Where Temple's bound loses for ¹A₁′, ³E′ and ¹E′ in two electrons on six charges 1/2 (triangle with its midpoints, R = 3 bohr)

Two electrons move in the continuum around fixed point charges: X(1), X(2) and X(3) form an equilateral triangle of side 2R, and X(4), X(5) and X(6) are the midpoints of the sides opposite them, in that order, where R = 3. In atomic units Ĥ = h₁ + h₂ + 1/r₁₂, with h = −∇²/2 − (1/2)/r_X(1) − (1/2)/r_X(2) − (1/2)/r_X(3) − (1/2)/r_X(4) − (1/2)/r_X(5) − (1/2)/r_X(6). Energies omit the Coulomb energy among the centres, 9·(1/4)/3 + 3·(1/4)/5.196 + 3·(1/4)/6 ≈ 1.019. The point group is D3h, with X(1) at (3.46, 0, 0) and X(4) at (−1.73, 0, 0) and the others placed by symmetry. In each of the sectors ¹A₁′ (totally symmetric), ³E′ (transforming like x) and ¹E′, the levels are E₀ ≤ E₁ ≤ …, with each multiplet counted once. How is a trial function's residual spread over kinetic energy, and what does weighting it gain?

Bounds are rounded outwards (lower ones and ρ down, upper ones up), and gaps and percentages come from the printed numbers. Gaps, w and w·m are rounded up, and shares of ‖r‖² down.

Certified lower bounds on the levels of h include −0.9480 (1a₁′), −0.7273 (1e′), −0.5270 (2a₁′), −0.5093 (2e′) and −0.3714 (3e′). Their sums bound the levels of Ĥ, as the repulsion is positive. Bazley's projection, 1/r₁₂ ≥ (Q r₁₂ Q)⁻¹ with Q spanned by the pairs of 38 orbitals, restores part of it:

sector | some low configurations without repulsion | Bazley's E₀ ≥ | Bazley's E₁ ≥
¹A₁′ | (1a₁′)² −1.8960, 1a₁′ 2a₁′ −1.4750, (1e′)² −1.4546 | −1.5537 | −1.2225
³E′ | 1a₁′ 1e′ −1.6753, 1a₁′ 2e′ −1.4573, 1a₁′ 3e′ −1.3194 | −1.4314 | −1.2235
¹E′ | 1a₁′ 1e′ −1.6753, 1a₁′ 2e′ −1.4573, (1e′)² −1.4546 | −1.3474 | −1.2491

For a normalized ψ of K symmetrized correlated Gaussians, λ = ⟨Ĥ⟩ is an upper bound and r = (Ĥ − λ)ψ is the residual. If λ < ρ ≤ E₁, then (Ĥ − E₀)(Ĥ − ρ) ≥ 0, which gives Temple's E₀ ≥ λ − ‖r‖²/(ρ − λ). Even with half its kinetic energy, h is certified to stay above −1.12. So with T the electrons' kinetic energy and any s > 0, Ĥ + c ≥ (T + s)/2 for c = 2.24 + s/2. Dividing the product by Ĥ + c discounts the residual's short wavelengths, and gives the weighted bound E₀ ≥ λ − μ(ρ + c)/(ρ − λ) for a certified μ ≥ 2⟨r|(T + s)⁻¹|r⟩. Both norms are rounded up far enough to cover the rounding of λ.

Both norms come from m(t) = ⟨r|exp(−tT)|r⟩, in which kinetic energies above about 1/t are damped: ‖r‖² = m(0), and μ must be at least 2∫exp(−st)m(t)dt over t > 0. That integrand is convex, so trapezoids overestimate it, and any μ ≥ Σ w·m will do. The weight w is exp(−st) times the lengths of the intervals beside t, with 2/s for the unbounded one. Each sector's first table has m for several bases, and that sum for the largest, all rounded up. Its second compares some smaller bases' gaps with their error, estimated by the height δ of their λ above the best one.

¹A₁′ has ρ = −1.223, s = 0.5 and c = 2.49:

t | m, K = 8 | m, K = 32 | m, K = 128 | w | w·m
0 | 0.0346 | 0.0112 | 0.00165 | 0.000100 | 1.65×10⁻⁷
0.0001 | not computed | not computed | 0.000178 | 0.000500 | 8.90×10⁻⁸
0.0005 | not computed | not computed | 6.75×10⁻⁵ | 0.00190 | 1.29×10⁻⁷
0.002 | not computed | 0.00165 | 2.77×10⁻⁵ | 0.00950 | 2.64×10⁻⁷
0.01 | 0.0107 | 0.000601 | 9.11×10⁻⁶ | 0.0478 | 4.36×10⁻⁷
0.05 | 0.00461 | 0.000218 | 2.67×10⁻⁶ | 0.186 | 4.97×10⁻⁷
0.2 | 0.00168 | 6.27×10⁻⁵ | 7.07×10⁻⁷ | 0.860 | 6.09×10⁻⁷
1 | 0.000215 | 6.94×10⁻⁶ | 6.05×10⁻⁸ | 2.92 | 1.77×10⁻⁷

The sum is at most 2.37×10⁻⁶. With μ = 2.37×10⁻⁶ and λ = −1.54828480 the gap is 2.37×10⁻⁶·1.267/0.32528480 ≤ 0.00000924, against Temple's 0.00165/0.32528480 ≤ 0.00508. So E₀ ∈ [−1.54829404, −1.54828480].

K | λ | δ | ‖r‖² | μ | Temple gap/δ | weighted gap/δ
2 | −1.528 | 0.0203 | 0.0986 | 0.0428 | 16 | 8.8
4 | −1.5406 | 0.00768 | 0.0775 | 0.0166 | 32 | 8.6
8 | −1.5466 | 0.00168 | 0.0346 | 0.00380 | 64 | 8.9
16 | −1.54788 | 0.000405 | 0.0239 | 0.000977 | 182 | 9.4
32 | −1.548218 | 6.68×10⁻⁵ | 0.0112 | 0.000182 | 516 | 11

³E′ has ρ = −1.224, s = 0.5 and c = 2.49:

t | m, K = 8 | m, K = 32 | m, K = 128 | w | w·m
0 | 0.0456 | 0.0151 | 0.00294 | 0.000500 | 1.47×10⁻⁶
0.0005 | not computed | not computed | 0.000229 | 0.00200 | 4.58×10⁻⁷
0.002 | not computed | 0.00401 | 0.000106 | 0.00950 | 1.01×10⁻⁶
0.01 | 0.0197 | 0.00155 | 3.68×10⁻⁵ | 0.0478 | 1.76×10⁻⁶
0.05 | 0.00902 | 0.000593 | 1.22×10⁻⁵ | 0.186 | 2.27×10⁻⁶
0.2 | 0.00382 | 0.000184 | 3.75×10⁻⁶ | 0.860 | 3.23×10⁻⁶
1 | 0.000571 | 2.21×10⁻⁵ | 3.73×10⁻⁷ | 2.92 | 1.09×10⁻⁶

The sum is at most 1.13×10⁻⁵. With μ = 1.13×10⁻⁵ and λ = −1.4296365 the gap is 1.13×10⁻⁵·1.266/0.2056365 ≤ 0.0000696, against Temple's 0.00294/0.2056365 ≤ 0.0143. So E₀ ∈ [−1.4297061, −1.4296365].

K | λ | δ | ‖r‖² | μ | Temple gap/δ | weighted gap/δ
1 | −1.386 | 0.0436 | 0.101 | 0.0671 | 14 | 12
2 | −1.402 | 0.0276 | 0.0863 | 0.0446 | 18 | 11
4 | −1.419 | 0.0106 | 0.0743 | 0.0201 | 36 | 12
8 | −1.4256 | 0.00404 | 0.0456 | 0.00805 | 56 | 13
32 | −1.42944 | 0.000197 | 0.0151 | 0.000476 | 373 | 15

¹E′ has ρ = −1.25, s = 0.5 and c = 2.49:

t | m, K = 8 | m, K = 32 | m, K = 128 | w | w·m
0 | 0.0571 | 0.0195 | 0.00473 | 0.000500 | 2.37×10⁻⁶
0.0005 | not computed | not computed | 0.000668 | 0.00200 | 1.34×10⁻⁶
0.002 | not computed | 0.00754 | 0.000266 | 0.00950 | 2.53×10⁻⁶
0.01 | 0.0310 | 0.00306 | 0.000102 | 0.0478 | 4.88×10⁻⁶
0.05 | 0.0154 | 0.00116 | 3.14×10⁻⁵ | 0.186 | 5.85×10⁻⁶
0.2 | 0.00556 | 0.000381 | 8.95×10⁻⁶ | 0.860 | 7.70×10⁻⁶
1 | 0.000835 | 4.47×10⁻⁵ | 9.05×10⁻⁷ | 2.92 | 2.65×10⁻⁶

The sum is at most 2.74×10⁻⁵. With μ = 2.74×10⁻⁵ and λ = −1.342232 the gap is 2.74×10⁻⁵·1.24/0.092232 ≤ 0.000369, against Temple's 0.00473/0.092232 ≤ 0.0513. So E₀ ∈ [−1.342601, −1.342232].

K | λ | δ | ‖r‖² | μ | Temple gap/δ | weighted gap/δ
1 | −1.292 | 0.0502 | 0.113 | 0.0811 | 54 | 48
2 | −1.303 | 0.0392 | 0.105 | 0.0647 | 51 | 39
4 | −1.318 | 0.0242 | 0.0833 | 0.0377 | 51 | 28
16 | −1.3404 | 0.00183 | 0.0409 | 0.00401 | 247 | 30

At most 2.72 m(t) of ‖r‖² can lie at kinetic energies T < 1/t, so the rest lies higher. That share is shown for the largest basis, using a lower bound on its ‖r‖². The table also gives the factors by which the error and the two norms fall as K grows, and the enclosure's width relative to the ionization energy (the ion's ground energy, from a separate trial function, less this level's upper bound: −0.948 + 1.548 = 0.600 for ¹A₁′, −0.948 + 1.429 = 0.481 for ³E′, −0.948 + 1.342 = 0.394 for ¹E′).

sector | share of ‖r‖² | K | δ falls by | μ by | ‖r‖² by | width | seconds for the largest basis
¹A₁′ | 1 − 2.72·0.000178/0.00164 ≥ 70% at T > 10000 | 8 → 32 | 25 | 21 | 3.1 | 0.0015% | 47
³E′ | 1 − 2.72·0.000229/0.00293 ≥ 78% at T > 2000 | 4 → 32 | 54 | 42 | 4.9 | 0.014% | 38
¹E′ | 1 − 2.72·0.000266/0.00472 ≥ 84% at T > 500 | 2 → 16 | 21 | 16 | 2.6 | 0.094% | 39